Effective mass along ∇x from the ground state's density, in a simple cubic lattice with space group Pn3̄m

In the infinite continuum, H = −∇² + (∇²√ρ)/√ρ has ground state √ρ, where

ρ = 1 + 0.08 C₁ − 0.3 C₂
C₁ = cos 2x + cos 2y + cos 2z
C₂ = sin 2x sin 2y cos z + cyclic

For small k along ∇x the lowest band is φ|k|². Bound φ = m/m*, which is also a mean-field condensate's superfluid fraction at this density. “+ cyclic” adds the two images, under x → y → z → x, of all the terms before it in its sum.

Bounds are rounded outwards (lower ones down, upper ones up). Percentages come from the printed numbers.

For periodic u, the state √ρ exp(iκ(x + u)) has energy κ²J, where J = ⟨ρ|∇(x + u)|²⟩ is a mean over the cell. The best u is exact to order κ², so φ = min J. Subdividing the cell proves 0.36 ≤ ρ ≤ 1.74, so φ ≥ 0.36. By Cauchy–Schwarz, any conserved current also gives a lower bound. A uniform one gives φ ≥ 1/⟨1/ρ⟩ ≥ 0.95, and straight streamlines (Leggett) the mean of each line's harmonic mean, φ ≥ 0.96. At fixed x, ρ averages to 1 + 0.08 cos 2x, so the best u(x) gives the harmonic mean of that, φ ≤ 0.997.

Any u has a residual r = ∇·ρ∇(x + u), and correcting it would lower J by exactly ⟨r (−∇·ρ∇)⁻¹ r⟩. Replacing ρ there by its extremes puts the minimum between J − R/0.36 and J − R/1.74, where R = ⟨r (−∇²)⁻¹ r⟩. These 27 waves are needed, with −∇²f = tf:

wave | t | mean square
f₁ = sin 2x | 4 | 1/2
f₂ = cos 2x sin 2y cos z + cos 2x cos y sin 2z | 9 | 1/4
f₃ = sin x sin 2y sin 2z | 9 | 1/8
f₄ = cos x sin y + cos x sin z | 2 | 1/2
f₅ = sin 2y cos z + cos y sin 2z | 5 | 1/2
f₆ = sin 2x cos 2y + sin 2x cos 2z | 8 | 1/2
f₇ = cos 3x sin y + cos 3x sin z | 10 | 1/2
f₈ = cos x sin 3y + cos x sin 3z | 10 | 1/2
f₉ = sin 4x | 16 | 1/2
f₁₀ = sin 3x sin 2y sin 2z | 17 | 1/8
f₁₁ = cos 2x cos 3y sin 2z + cos 2x sin 2y cos 3z | 17 | 1/4
f₁₂ = sin 4x sin y sin z | 18 | 1/8
f₁₃ = cos 3x sin 3y + cos 3x sin 3z | 18 | 1/2
f₁₄ = cos x cos 4y sin z + cos x sin y cos 4z | 18 | 1/4
f₁₅ = sin 4x cos 2y + sin 4x cos 2z | 20 | 1/2
f₁₆ = sin 2x cos 4y + sin 2x cos 4z | 20 | 1/2
f₁₇ = cos 4x sin 2y cos z + cos 4x cos y sin 2z | 21 | 1/4
f₁₈ = cos 2x sin 4y cos z + cos 2x cos y sin 4z | 21 | 1/4
f₁₉ = sin x sin 4y sin 2z + sin x sin 2y sin 4z | 21 | 1/4
f₂₀ = sin 4x sin 3y sin z + sin 4x sin y sin 3z | 26 | 1/4
f₂₁ = cos 3x cos 4y sin z + cos 3x sin y cos 4z | 26 | 1/4
f₂₂ = cos x cos 4y sin 3z + cos x sin 3y cos 4z | 26 | 1/4
f₂₃ = sin 4x cos 4y + sin 4x cos 4z | 32 | 1/2
f₂₄ = sin 4x sin 3y sin 3z | 34 | 1/8
f₂₅ = cos 3x cos 4y sin 3z + cos 3x sin 3y cos 4z | 34 | 1/4
f₂₆ = sin 4x cos 4y cos 2z + sin 4x cos 2y cos 4z | 36 | 1/4
f₂₇ = sin 2x cos 4y cos 4z | 36 | 1/8

∇x·∇C₁ = −2 f₁ and ∇x·∇C₂ = 2 f₂ − f₃. So u = 0 has r = −0.16 f₁ − 0.6 f₂ + 0.3 f₃ and R = 0.16²×(1/2)/4 + 0.6²×(1/4)/9 + 0.3²×(1/8)/9 ≈ 0.01445, giving 0.959 ≤ φ ≤ 0.992, which gains nothing from below. Next vary u in f₁, f₂ and f₃.

−∇·(C₁∇f₁) = 4 f₆ + 4 f₉
−∇·(C₂∇f₁) = f₃ + 3 f₁₀ − 4 f₁₇
−∇·(C₁∇f₂) = (7/2) f₂ + (5/2) f₅ + (11/2) f₁₁ + (13/2) f₁₇ + (13/2) f₁₈
−∇·(C₂∇f₂) = (1/8) f₄ + (5/8) f₇ + (5/8) f₈ + 2 f₉ + (9/4) f₁₂ + (9/8) f₁₃ − (9/8) f₁₄ + (5/4) f₁₅ + (13/4) f₂₀ − (13/8) f₂₁ − (13/8) f₂₂ − 2 f₂₃ + (17/4) f₂₄ − (17/8) f₂₅ − (9/4) f₂₆
−∇·(C₁∇f₃) = −(7/2) f₃ + (11/2) f₁₀ + (13/2) f₁₉
−∇·(C₂∇f₃) = (1/4) f₁ + (1/8) f₄ − (5/8) f₇ + (5/8) f₈ − (9/8) f₁₃ − (9/8) f₁₄ − (5/4) f₁₆ + (13/8) f₂₁ − (13/8) f₂₂ + (17/8) f₂₅ + (9/4) f₂₇

With coefficients c₁, c₂ and c₃, J = 1 + 0.16 c₁ + 0.3 c₂ − 0.075 c₃ + 2 c₁² − 0.075 c₁c₃ + 2.32 c₂² + 1.09 c₃². Near its minimum, u = −0.039 f₁ − 0.065 f₂ + 0.033 f₃ has J ≈ 0.985913 and
r = −0.001525 f₁ + 0.0032 f₂ + 0.00054 f₃ − 0.0012 f₄ + 0.013 f₅ + 0.01248 f₆ − 0.018375 f₇ − 0.006 f₈ − 0.02652 f₉ − 0.04962 f₁₀ + 0.0286 f₁₁ − 0.043875 f₁₂ − 0.033075 f₁₃ + 0.0108 f₁₄ − 0.024375 f₁₅ − 0.012375 f₁₆ + 0.0806 f₁₇ + 0.0338 f₁₈ − 0.01716 f₁₉ − 0.063375 f₂₀ + 0.047775 f₂₁ + 0.0156 f₂₂ + 0.039 f₂₃ − 0.082875 f₂₄ + 0.062475 f₂₅ + 0.043875 f₂₆ + 0.022275 f₂₇.
Then R ≈ 0.000413 (its largest parts being 19% from f₁₇, 9.4% from f₂₀ and 7.4% from f₁₃), so 0.98476 ≤ φ ≤ 0.98568. The best u has the symmetry of ∇x·∇ρ, and all such waves up to a cutoff give:

symmetrized waves in u | J ≤ | φ ≥ | φ ≤ | width/(1 − φ) | time
9 with t ≤ 9 | 0.98589 | 0.98481 | 0.98567 | 5.9% | 1 ms
22 with t ≤ 17 | 0.98581 | 0.98493 | 0.98563 | 4.8% | 1 ms
49 with t ≤ 29 | 0.98560 | 0.98531 | 0.98554 | 1.6% | 1 ms
109 with t ≤ 51 | 0.985490 | 0.985474 | 0.985487 | 0.090% | 3 ms
245 with t ≤ 89 | 0.98548350 | 0.98548272 | 0.98548334 | 0.0043% | 6 ms
502 with t ≤ 146 | 0.98548316 | 0.98548312 | 0.98548315 | 0.00021% | 19 ms

So 1.01473069 ≤ m*/m ≤ 1.01473073. Second order in ρ − 1 gives 1 − 0.01445, which is provably too high, by about 0.46% of 1 − φ.

Changing the modulation gives:

ρ | second order | certified φ
1 + 0.04 C₁ − 0.15 C₂ | 0.9964 | [0.9964, 0.9965]
1 − 0.3 C₂ | 0.9888 | [0.9884, 0.9885]
1 + 0.08 C₁ | 0.9968 | [0.9967, 0.9968]